An off-centre donor in a flat parabolic dot and a perpendicular magnetic field

The confinement has ω_x = 1 and ω_y = 1, and B = 2 lies along z. In effective atomic units and without spin, H = ½(p + A)² + ½(x − 3)² + ½y² − 1/r, with A = (−y, x). Enclose E, the lowest level, in the 2D continuum.

Bounds, including intermediate ones, are rounded outwards (lower ones down, upper ones up). Gaps and percentages come from the printed numbers.

Expanded, H = H₀ − 1/r with H₀ = ½p² + r² − 3x + L_z + 4.5. Its normal modes have Ω⁴ − 6Ω² + 1 = 0, or Ω = 0.4142 and 2.414. So its spectrum starts at E₀ ≈ 1.414.

By the diamagnetic inequality, 0.47(p + A)² − 1/r ≥ −2/0.94. The rest of H is at least 0.2521, so E ≥ −1.8756. Giving 0.14p² to the attraction puts its level n = 1/2 at −2/0.28. Then H₀ − 0.14p² has Ω⁴ − 4.88Ω² + 0.1936 = 0, or Ω = 0.2 and 2.2; and a classical minimum of −63/22, so it's at least −1.6637. Together, E ≥ −8.8066. From above, the trial function e^(−λr) with n, m = 1/2, 0 has ⟨H⟩ = 0.5λ² − 2λ + 4.5 + 1.5/λ², and λ = 2.3 gives E ≤ 2.8286.

To prove E ≥ ε, show that H − ε has no negative eigenvalue. For a share t of the kinetic energy, write H − ε = [t(p² + λ²)/2 − 1/r] + W. The bracket is diagonal in the Sturmians, which are Coulomb functions with the common exponent λ and ⟨1/r⟩ = 1. Its entries are tλn − 1, with n = radial nodes + |m| + ½, so only the first few are negative. If W ≥ 0, then W ≥ WP(PWP)⁻¹PW for any projector P (Aronszajn), and with P on a few Sturmians that leaves a finite matrix. For one function φ, with w = ⟨s, Wφ⟩ on each Sturmian s, the determinant changes sign, so that one negative eigenvalue is lifted, if ⟨φ, Wφ⟩ + Σw²/(tλn − 1) < 0. Sturmians left out of a table have w = 0.

Take t = 0.18, λ = 4 and ε = −1.5. Then H₀ − 0.09p² has Ω⁴ − 5.28Ω² + 0.4096 = 0, or Ω = 0.2806248 and 2.280625; and a classical minimum of −81/64, so it's at least 0.014999. That is at least ε + tλ²/2 = −0.06, so W ≥ 0. For the single Sturmian φ with n, m = 1/2, 0, which L_z annihilates,
  Wφ = [1.64/r − 2 + r² − 3x]φ.
The table has each operator's element between s and φ at λ = 1. By scaling, w is their sum with the weights −2/4 = −0.5, 1/4³ = 0.015625 and −3/4² = −0.1875, plus 1.64 for s = φ.
s (n, m) | overlap | r² | x | w | tλn − 1 | w²/(tλn − 1)
1/2, 0 | 1/2 | 3/4 | 0 | 1.402 | −0.64 | −3.071
3/2, 0 | −1/2 | −9/4 | 0 | 0.2148 | 0.08 | 0.5767
3/2, 1 | 0 | 0 | 3√2/8 | −0.09944 | 0.08 | 0.1236
3/2, −1 | 0 | 0 | 3√2/8 | −0.09944 | 0.08 | 0.1236
5/2, 0 | 0 | 9/4 | 0 | 0.03516 | 0.8 | 0.0015
5/2, 1 | 0 | 0 | −√6/8 | 0.05741 | 0.8 | 0.0041
5/2, −1 | 0 | 0 | −√6/8 | 0.05741 | 0.8 | 0.0041
7/2, 0 | 0 | −3/4 | 0 | −0.01172 | 1.52 | 9.0e-5
The last column and ⟨φ, Wφ⟩ = 1.402 add up to −0.84 < 0. That lifts the bracket's only negative entry, so E ≥ −1.5.

Now P takes all Sturmians with n ≤ N. The upper bound is Rayleigh–Ritz's in the same shells, with its own λ, and both are checked in interval arithmetic.
N | functions | λ | t | lower | upper | gap/binding | seconds, given λ
1/2 | 1 | 4 | 0.18 | −1.5 | 2.9 | 13 | 0.04
3/2 | 4 | 3.5 | 0.12 | −0.2 | 2.5 | 7.7 | 0.02
5/2 | 9 | 3.5 | 0.086 | 0.30 | 2.3 | 5.7 | 0.02
9/2 | 25 | 3.5 | 0.057 | 0.73 | 2.04 | 3.8 | 0.02
13/2 | 49 | 4 | 0.038 | 0.89 | 1.71 | 2.3 | 0.02
19/2 | 100 | 4 | 0.031 | 0.995 | 1.36 | 1.0 | 0.05
27/2 | 196 | 5 | 0.0203 | 1.048 | 1.139 | 0.26 | 0.2
39/2 | 400 | 6 | 0.01497 | 1.06426 | 1.0680 | 0.011 | 2
51/2 | 676 | 6 | 0.01495 | 1.065090 | 1.065136 | 1.3e-4 | 6
With E₀ ≈ 1.4142136, the binding energy obeys 0.349077 ≤ E₀ − E ≤ 0.349124, and relative gaps use its lower end. The earlier lower bounds fall short of the best upper one by 842% (diamagnetic inequality), 2830% (shared kinetic energy) and 735% (one-function projection). For a host like InAs (mass 0.023, permittivity 15) the energy unit is 2.78 meV, so this level lies about 0.970 meV below E₀ at 1.11 T.

Perturbation theory from −2 adds 4.875 at first order, and −159/1024 (|m| = 0) and −189/256 (|m| = 1) at second order. Its total, 1.981, is above the best upper bound by 262% of the binding energy.

Keeping only the lowest angular momenta, at N = 27/2 and the same λ, with t searched afresh:
max abs(m) | its weight in ψ at N = 51/2 (uncertified) | lower | upper
0 | 0.0012 | −1.4 | 2.9
1 | 0.0047 | −0.1 | 2.4
2 | 0.0133 | 0.35 | 2.3
3 | 0.0301 | 0.59 | 2.2
4 | 0.0550 | 0.74 | 1.97

The best Ritz function's moments (uncertified), with the first trial's in brackets, are ⟨1/r⟩ ≈ 0.359 (4.60), ⟨x²⟩ ≈ 8.59 (0.142), ⟨y²⟩ ≈ 0.343 (0.142), ⟨x⟩ ≈ 2.87 (0) and ⟨L_z⟩ ≈ −8.21 (0).

Varying the offset, which leaves E₀ the same:
offset | binding at least | at most
0.3 | 3.07083 | 3.07094
1.8 | 1.63995 | 1.63996
3 | 0.34907 | 0.34913